Density-matrix bounds for SiCSi as the orbital space grows

The model geometry is linear, with these bond lengths in Å: each Si–C 1.70. H(M) is the Coulomb Hamiltonian of 10 electrons in the 5 highest filled orbitals of restricted Hartree–Fock/def2-SVP and the first M − 5 of their MP2 natural virtual orbitals, with 12 inner orbitals (5 ag, 1 b₂g, 1 b₃g, 3 b₁u, 1 b₂u, 1 b₃u) kept full. This finite model is defined by its integrals in double precision, and its lower bounds say nothing about the continuum.

Orbitals (D2h labels; main atomic weights):
1 (b₁u): σ(Si–C); Si 3s 52%, C 2p 47%
2 (ag): nonbonding σ; Si 3s 60%, Si 3p 34%
3 (b₁u): σ(Si–C); Si 3p 55%, Si 3s 27%
4 (b₂u), 5 (b₃u): π(Si–C); C 2p 57%, Si 3p 41%
6 (b₂g), 7 (b₃g): nonbonding π; Si 3p 95%
8 (b₂u), 9 (b₃u): π*(Si–C); Si 3p 57%, C 2p 41%
10 (b₁u): σ*(Si–C); Si 3p 44%, C 2p 33%
11 (ag): σ*(Si–C); Si 3p 39%, C 2s 37%, non-valence 14%

E(M) is its lowest singlet eigenvalue, in millihartree (mEh) from the Hartree–Fock determinant Φ, at −615.3997 hartree. How tight are the lower bounds at M = 7, 9, 10 and 11, and does a bound for one space hold in the next?

Energy bounds are rounded outwards (lower ones down, upper ones up), and the tabulated MP2, CCSD and CCSD(T) energies towards E. The gaps and percentages that follow come from the printed numbers.

⟨H⟩ is linear in the one- and two-electron density matrices (the moments), so its minimum under conditions that every state obeys is a lower bound, here certified in interval arithmetic. The minimizing moments are called the optimum. With annihilators a, occupations n = a†a and their total N, ⟨B†B⟩ ≥ 0 for any linear combination B of monomials aa (D), a†a† (Q) or a†a (G). For aaa (T1) or a†aa (T2), the three-electron terms cancel in ⟨B†B + BB†⟩ ≥ 0. The moments are spin-invariant, and obey the sum rules ⟨X(N − 10)⟩ = ⟨XS_z⟩ = 0 for X = 1 or a†a.

The MP2 occupations of orbitals 6 to 11 are 0.044, 0.044, 0.042, 0.042, 0.024, 0.018. Full CI gives the trial states Ψ, which are numerically exact.
M | determinants | totally symmetric singlet functions | distinct moments | E ≤
7 | C(7,5)² = 441 | 36 | 125 | −30.9166
9 | C(9,5)² = 15,876 | 726 | 288 | −77.846
10 | C(10,5)² = 63,504 | 2,564 | 428 | −102.167
11 | C(11,5)² = 213,444 | 7,884 | 607 | −120.849

Lower bounds, each with its gap over the correlation energy −E(M) and its seconds:
M | DQ | DQG | DQG+T1 | DQG+T1+T2
7 | −83.9 (171%, 0.06) | −32.266 (4.4%, 0.1) | −31.994 (3.5%, 0.2) | −31.0548 (0.45%, 0.7)
9 | −775 (896%, 0.1) | −104.7 (34%, 0.2) | −87.08 (12%, 0.5) | −78.864 (1.3%, 2.5)
10 | −1171 (1046%, 0.2) | −139.4 (36%, 0.4) | −116.69 (14%, 0.8) | −103.429 (1.2%, 5.1)
11 | −1720 (1323%, 0.5) | −166.4 (38%, 0.8) | −141.5 (17%, 2.5) | −122.452 (1.3%, 18)

At M = 7 (moments are uncertified), the DQG optimum violates T1, for example on orbitals 2 [nonbonding σ], 4, 5 [π(Si–C)] and 6, 7 [nonbonding π]. Take B₁ = a₆↑a₄↓a₄↑, B₂ = a₆↑a₂↓a₂↑, B₃ = a₇↓a₅↑a₄↑ and B₄ = a₆↑a₅↓a₅↑, with {B₂†, B₃} = 0 (braces are anticommutators).
rounded mean of | Ψ | DQG
{B₁†, B₁} = n₄↑n₄↓n₆↑ + (1−n₄↑)(1−n₄↓)(1−n₆↑) = 1 − n₄↑ − n₄↓ − n₆↑ + n₄↑n₄↓ + n₄↑n₆↑ + n₄↓n₆↑ | 0.02232 | 0.02464
{B₂†, B₂} = n₂↑n₂↓n₆↑ + (1−n₂↑)(1−n₂↓)(1−n₆↑) | 0.02192 | 0.02285
{B₃†, B₃} = n₄↑n₅↑n₇↓ + (1−n₄↑)(1−n₅↑)(1−n₇↓) | 0.00933 | 0.00718
{B₄†, B₄} = n₅↑n₅↓n₆↑ + (1−n₅↑)(1−n₅↓)(1−n₆↑) | 0.00306 | 0.00221
{B₁†, B₂} = [n₆↑ + (1−n₆↑)]a†₄↑a†₄↓a₂↓a₂↑ = a†₄↑a†₄↓a₂↓a₂↑ | 0.00346 | 0.00421
{B₁†, B₃} = [n₄↑ + (1−n₄↑)]a†₄↓a†₆↑a₇↓a₅↑ = a†₄↓a†₆↑a₇↓a₅↑ | 0.01119 | 0.01215
{B₁†, B₄} = [n₆↑ + (1−n₆↑)]a†₄↑a†₄↓a₅↓a₅↑ = a†₄↑a†₄↓a₅↓a₅↑ | 0.00169 | 0.00144
{B₂†, B₄} = [n₆↑ + (1−n₆↑)]a†₂↑a†₂↓a₅↓a₅↑ = a†₂↑a†₂↓a₅↓a₅↑ | 0.00346 | 0.00421
{B₃†, B₄} = −[n₅↑ + (1−n₅↑)]a†₄↑a†₇↓a₆↑a₅↓ = −a†₄↑a†₇↓a₆↑a₅↓ | 0.00090 | 0.00170
For B = 2B₁ − B₂ − 4B₃ + 3B₄, the last column gives ⟨B†B + BB†⟩ = 4×0.02464 + 0.02285 + 16×0.00718 + 9×0.00221 − 4×0.00421 − 16×0.01215 + 12×0.00144 − 6×0.00421 − 24×0.00170 = −0.00384, against 0.07306 in Ψ. Alone, this 4×4 block gains next to nothing.

At M = 7, the DQG optimum violates T2, for example on orbitals 4, 5 [π(Si–C)] and 6, 7 [nonbonding π]. Take B₁ = a†₄↓a₇↑a₅↑ and B₂ = a†₇↓a₇↑a₆↑.
rounded mean of | Ψ | DQG
{B₁†, B₁} = (1−n₄↓)n₅↑n₇↑ + n₄↓(1−n₅↑)(1−n₇↑) = n₄↓ − n₄↓n₅↑ − n₄↓n₇↑ + n₅↑n₇↑ | 0.0195 | 0.0230
{B₂†, B₂} = n₆↑n₇↑(1−n₇↓) + (1−n₆↑)(1−n₇↑)n₇↓ | 0.0065 | 0.0053
{B₁†, B₂} = [n₇↑ + (1−n₇↑)]a†₅↑a†₇↓a₆↑a₄↓ = a†₅↑a†₇↓a₆↑a₄↓ | 0.0112 | 0.0121
In the last column the cross term's size exceeds the Cauchy–Schwarz limit √(0.0230×0.0053) = 0.0110. For B = B₁ − 2B₂, ⟨B†B + BB†⟩ = 0.0230 + 4×0.0053 − 4×0.0121 = −0.0042, against 0.0007 in Ψ. Alone, this 2×2 block gives E ≥ −32.229, closing 2.7% of the gap.

At M = 9, the DQG optimum violates T1, for example on orbitals 4 [π(Si–C)], 7 [nonbonding π] and 8 [π*(Si–C)]. Take B₁ = a₈↑a₇↓a₇↑ and B₂ = a₈↑a₄↓a₄↑.
rounded mean of | Ψ | DQG
{B₁†, B₁} = n₇↑n₇↓n₈↑ + (1−n₇↑)(1−n₇↓)(1−n₈↑) = 1 − n₇↑ − n₇↓ − n₈↑ + n₇↑n₇↓ + n₇↑n₈↑ + n₇↓n₈↑ | 0.938 | 0.950
{B₂†, B₂} = n₄↑n₄↓n₈↑ + (1−n₄↑)(1−n₄↓)(1−n₈↑) | 0.015 | 0.005
{B₁†, B₂} = [n₈↑ + (1−n₈↑)]a†₇↑a†₇↓a₄↓a₄↑ = a†₇↑a†₇↓a₄↓a₄↑ | −0.091 | −0.117
In the last column the cross term's size exceeds the Cauchy–Schwarz limit √(0.950×0.005) = 0.069. For B = B₁ + 6B₂, ⟨B†B + BB†⟩ = 0.950 + 36×0.005 − 12×0.117 = −0.274, against 0.386 in Ψ. Alone, this 2×2 block gives E ≥ −104.4, closing 1.1% of the gap.

At M = 9, the DQG optimum violates T2, for example on orbitals 4, 5 [π(Si–C)], 6, 7 [nonbonding π] and 8 [π*(Si–C)]. Take B₁ = a†₅↓a₈↑a₇↑ and B₂ = a†₆↓a₈↑a₄↑.
rounded mean of | Ψ | DQG
{B₁†, B₁} = (1−n₅↓)n₇↑n₈↑ + n₅↓(1−n₇↑)(1−n₈↑) = n₅↓ − n₅↓n₇↑ − n₅↓n₈↑ + n₇↑n₈↑ | 0.923 | 0.934
{B₂†, B₂} = n₄↑(1−n₆↓)n₈↑ + (1−n₄↑)n₆↓(1−n₈↑) | 0.011 | −0.003
{B₁†, B₂} = [n₈↑ + (1−n₈↑)]a†₆↓a†₇↑a₅↓a₄↑ = a†₆↓a†₇↑a₅↓a₄↑ | −0.074 | −0.089
The last column's −0.003 for B₂ is already impossible, and the cross term makes it worse. For B = B₁ + 7B₂, ⟨B†B + BB†⟩ = 0.934 − 49×0.003 − 14×0.089 = −0.459, against 0.426 in Ψ. Alone, this 2×2 block gives E ≥ −104.3, closing 1.5% of the gap.

The best bounds enclose the fall in E at each step. The last two columns name the first trial state that lies below the smaller space's lower bound.
step | at least | at most | undercuts DQG | undercuts DQ
7 → 9 | −31.0548 − (−77.846) = 46.7912 | −30.9166 − (−78.864) = 47.9474 | M = 9 | M = 10
9 → 10 | −78.864 − (−102.167) = 23.303 | −77.846 − (−103.429) = 25.583 | M = 11 | none here
10 → 11 | −103.429 − (−120.849) = 17.42 | −102.167 − (−122.452) = 20.285 | none here | none here
So a bound does not carry over: the best one for M = 7, 9 or 10 is provably false in the next space.

Floating-point approximations, and the side of E(M) on which the bounds put them:
M | MP2 | CCSD | CCSD(T)
7 | −24.9 above | −30.68 above | −30.845 above
9 | −60.6 above | −72.4 above | −76.50 above
10 | −88.8 above | −96.0 above | −101.05 above
11 | −108.5 above | −113.2 above | −120.09 above
With all 33 virtual orbitals, MP2 gives −223.6.